Checking a proposed bound for a multi-spin Ising model in a transverse field on an open chain of six sites

Each site has a spin ½ with Pauli matrices X, Y, Z, and a string is a product of these. A bound on the lowest eigenvalue E₀ is claimed by adding the numbered lines. Is the proof sound, and is the claim true?
  (a) H = Z₃Z₄Z₅ − Z₁Z₂Z₃ + Z₂Z₃Z₄ − Z₄Z₅Z₆ − 2X₁ − 5X₂ − 2X₃ − 2X₄ − 5X₅ − 2X₆
    (1) −2X₁ ≥ −2
    (2) −5X₂ − Z₁Z₂Z₃ ≥ −√26, as these anticommute
    (3) −2X₃ ≥ −2
    (4) −2X₄ + Z₂Z₃Z₄ ≥ −√5, as these anticommute
    (5) −5X₅ + Z₃Z₄Z₅ ≥ −√26, as these anticommute
    (6) −2X₆ − Z₄Z₅Z₆ ≥ −√5, as these anticommute
    Claim: E₀ ≥ −4 − 2√5 − 2√26
  (b) H = 2Z₃Z₄Z₅ + Z₁Z₂Z₃ + 2Z₂Z₃Z₄ + Z₄Z₅Z₆ − 3X₁ − X₂ − 3X₃ − 3X₄ − X₅ − 3X₆
    (1) −3X₁ + Z₁Z₂Z₃ ≥ −3, as when one string is ±1 the rest have mean 0
    (2) −X₂ ≥ −1
    (3) −3X₃ + 2Z₂Z₃Z₄ ≥ −3, as when one string is ±1 the rest have mean 0
    (4) −3X₄ + 2Z₃Z₄Z₅ ≥ −3, as when one string is ±1 the rest have mean 0
    (5) −X₅ ≥ −1
    (6) −3X₆ + Z₄Z₅Z₆ ≥ −√10, as these anticommute
    Claim: E₀ ≥ −11 − √10
  (c) H = 3Z₃Z₄Z₅ + 3Z₁Z₂Z₃ + 3Z₂Z₃Z₄ + 3Z₄Z₅Z₆ − 2X₁ − 2X₂ − 2X₃ − 2X₄ − 2X₅ − 2X₆
    (1) −2X₁ ≥ −2
    (2) −2X₂ ≥ −2
    (3) −2X₃ + 3Z₁Z₂Z₃ ≥ −√13, as these anticommute
    (4) −2X₄ + 3Z₂Z₃Z₄ ≥ −√13, as these anticommute
    (5) −2X₅ + 3Z₃Z₄Z₅ ≥ −√13, as these anticommute
    (6) −2X₆ + 3Z₄Z₅Z₆ ≥ −3, as when one string is ±1 the rest have mean 0
    Claim: E₀ ≥ −7 − 3√13

Proved bounds are rounded outwards (lower ones down, upper ones up). Percentages come from the rounded numbers as printed.

(a) Line by line:
(1) (−2X₁)² = 4, so the minimum is −2.
(2) (−5X₂ − Z₁Z₂Z₃)² = 26, so the minimum is −√26.
(3) (−2X₃)² = 4, so the minimum is −2.
(4) (−2X₄ + Z₂Z₃Z₄)² = 5, so the minimum is −√5.
(5) (−5X₅ + Z₃Z₄Z₅)² = 26, so the minimum is −√26.
(6) (−2X₆ − Z₄Z₅Z₆)² = 5, so the minimum is −√5.
The left sides add up to H. So the proof is sound, and E₀ ≥ −4 − 2√5 − 2√26 ≥ −18.6702.

For an upper bound, take the state with X₁ = X₂ = X₃ = X₄ = X₅ = X₆ = 1. Only products of the fixed strings have nonzero means, so ⟨Z₃Z₄Z₅⟩ = ⟨Z₁Z₂Z₃⟩ = ⟨Z₂Z₃Z₄⟩ = ⟨Z₄Z₅Z₆⟩ = 0. This gives ⟨H⟩ = −2 − 5 − 2 − 2 − 5 − 2 = −18.

Hence −18.6702 ≤ E₀ ≤ −18, a gap of 3.7% of the trial energy's depth below the spectrum's mean (at 0). Numerically (uncertified) E₀ ≈ −18.2244, so the lower bound has 67% of the slack.

(b) Line by line:
(1) (−3X₁ + Z₁Z₂Z₃)² = 10, so the minimum is −√10, not −3. It is reached where no one string is ±1.
(2) (−X₂)² = 1, so the minimum is −1.
(3) (−3X₃ + 2Z₂Z₃Z₄)² = 13, so the minimum is −√13, not −3. It is reached where no one string is ±1.
(4) (−3X₄ + 2Z₃Z₄Z₅)² = 13, so the minimum is −√13, not −3. It is reached where no one string is ±1.
(5) (−X₅)² = 1, so the minimum is −1.
(6) (−3X₆ + Z₄Z₅Z₆)² = 10, so the minimum is −√10.
The left sides add up to H. With lines (1), (3) and (4) corrected, the argument proves only E₀ ≥ −√10 − 1 − √13 − √13 − 1 − √10 = −2 − 2√10 − 2√13 ≥ −15.5357, against the claimed −11 − √10 ≈ −14.1623.

For an upper bound, start from the state with X₁ = X₂ = X₃ = X₄ = X₅ = X₆ = 1. With c = cos θ and s = sin θ, U = exp(iθG/2) has U†PU = cP + i·sPG if P anticommutes with G. Apply U in turn for
  G = Y₃Z₄Z₅, c₁ = 24/25, s₁ = −7/25
  G = Y₂Z₃Z₄, c₂ = 24/25, s₂ = −7/25
Only products of the fixed strings have nonzero means in the starting state, so ⟨Z₃Z₄Z₅⟩ = s₁ = −7/25, ⟨Z₁Z₂Z₃⟩ = ⟨Z₄Z₅Z₆⟩ = 0, ⟨Z₂Z₃Z₄⟩ = s₂ = −7/25, ⟨X₁⟩ = ⟨X₆⟩ = 1, ⟨X₂⟩ = c₂ = 24/25, ⟨X₃⟩ = ⟨X₄⟩ = c₁c₂ = 576/625, ⟨X₅⟩ = c₁ = 24/25. This gives ⟨H⟩ = 2·(−7/25) + 2·(−7/25) − 3 − 24/25 − 3·(576/625) − 3·(576/625) − 24/25 − 3 = −14.5696. That is below the claimed bound, so the claim is false.

Hence −15.5357 ≤ E₀ ≤ −14.5696, a gap of 6.6% of the trial energy's depth below the spectrum's mean (at 0). Numerically E₀ ≈ −14.7779, so the lower bound has 78% of the slack.

(c) Line by line:
(1) (−2X₁)² = 4, so the minimum is −2.
(2) (−2X₂)² = 4, so the minimum is −2.
(3) (−2X₃ + 3Z₁Z₂Z₃)² = 13, so the minimum is −√13.
(4) (−2X₄ + 3Z₂Z₃Z₄)² = 13, so the minimum is −√13.
(5) (−2X₅ + 3Z₃Z₄Z₅)² = 13, so the minimum is −√13.
(6) (−2X₆ + 3Z₄Z₅Z₆)² = 13, so the minimum is −√13, not −3. It is reached where no one string is ±1.
The left sides add up to H. With line (6) corrected, the argument proves only E₀ ≥ −2 − 2 − √13 − √13 − √13 − √13 = −4 − 4√13 ≥ −18.4223, against the claimed −7 − 3√13 ≈ −17.8167.

For an upper bound, start from the state with X₁ = X₂ = X₃ = X₄ = X₅ = X₆ = 1. Apply U in turn for
  G = Z₄Z₅Y₆, c₁ = 15/17, s₁ = −8/17
  G = Y₃Z₄Z₅, c₂ = 15/17, s₂ = −8/17
  G = Y₂Z₃Z₄, c₃ = 15/17, s₃ = −8/17
  G = Y₁Z₂Z₃, c₄ = 15/17, s₄ = −8/17
Then ⟨Z₃Z₄Z₅⟩ = s₂ = −8/17, ⟨Z₁Z₂Z₃⟩ = s₄ = −8/17, ⟨Z₂Z₃Z₄⟩ = s₃ = −8/17, ⟨Z₄Z₅Z₆⟩ = s₁ = −8/17, ⟨X₁⟩ = c₄ = 15/17, ⟨X₂⟩ = c₃c₄ = 225/289, ⟨X₃⟩ = c₂c₃c₄ = 3375/4913, ⟨X₄⟩ = c₁c₂c₃ = 3375/4913, ⟨X₅⟩ = c₁c₂ = 225/289, ⟨X₆⟩ = c₁ = 15/17. This gives ⟨H⟩ = 3·(−8/17) + 3·(−8/17) + 3·(−8/17) + 3·(−8/17) − 2·(15/17) − 2·(225/289) − 2·(3375/4913) − 2·(3375/4913) − 2·(225/289) − 2·(15/17) ≤ −15.0384. That does not contradict the claim.

On any set of mutually anticommuting strings P, Σ⟨P⟩² ≤ 1, because the operator Σ⟨P⟩P has the mean Σ⟨P⟩² and squares to that same number. These inequalities can be added with weights. The weighted sets
  2 × {Z₁Z₂Z₃, X₁}
  1 × {Z₁Z₂Z₃, X₃}
  2 × {Z₂Z₃Z₄, X₂}
  1 × {Z₂Z₃Z₄, X₃}
  2 × {Z₃Z₄Z₅, X₄}
  1 × {Z₃Z₄Z₅, X₅}
  1 × {Z₄Z₅Z₆, X₅}
  2 × {Z₄Z₅Z₆, X₆}
add up to 3⟨Z₃Z₄Z₅⟩² + 3⟨Z₁Z₂Z₃⟩² + 3⟨Z₂Z₃Z₄⟩² + 3⟨Z₄Z₅Z₆⟩² + 2⟨X₁⟩² + 2⟨X₂⟩² + 2⟨X₃⟩² + 2⟨X₄⟩² + 2⟨X₅⟩² + 2⟨X₆⟩² ≤ 12. By Cauchy–Schwarz, with each squared coupling divided by its coefficient in that sum,
  ⟨H⟩² ≤ 12·(9/3 + 9/3 + 9/3 + 9/3 + 4/2 + 4/2 + 4/2 + 4/2 + 4/2 + 4/2) = 288,
so E₀ ≥ −12√2 ≥ −16.9706. The claim is true, though its proof was not sound.

Hence −16.9706 ≤ E₀ ≤ −15.0384, a gap of 13% of the trial energy's depth below the spectrum's mean (at 0). Numerically E₀ ≈ −15.4417, so the lower bound has 79% of the slack.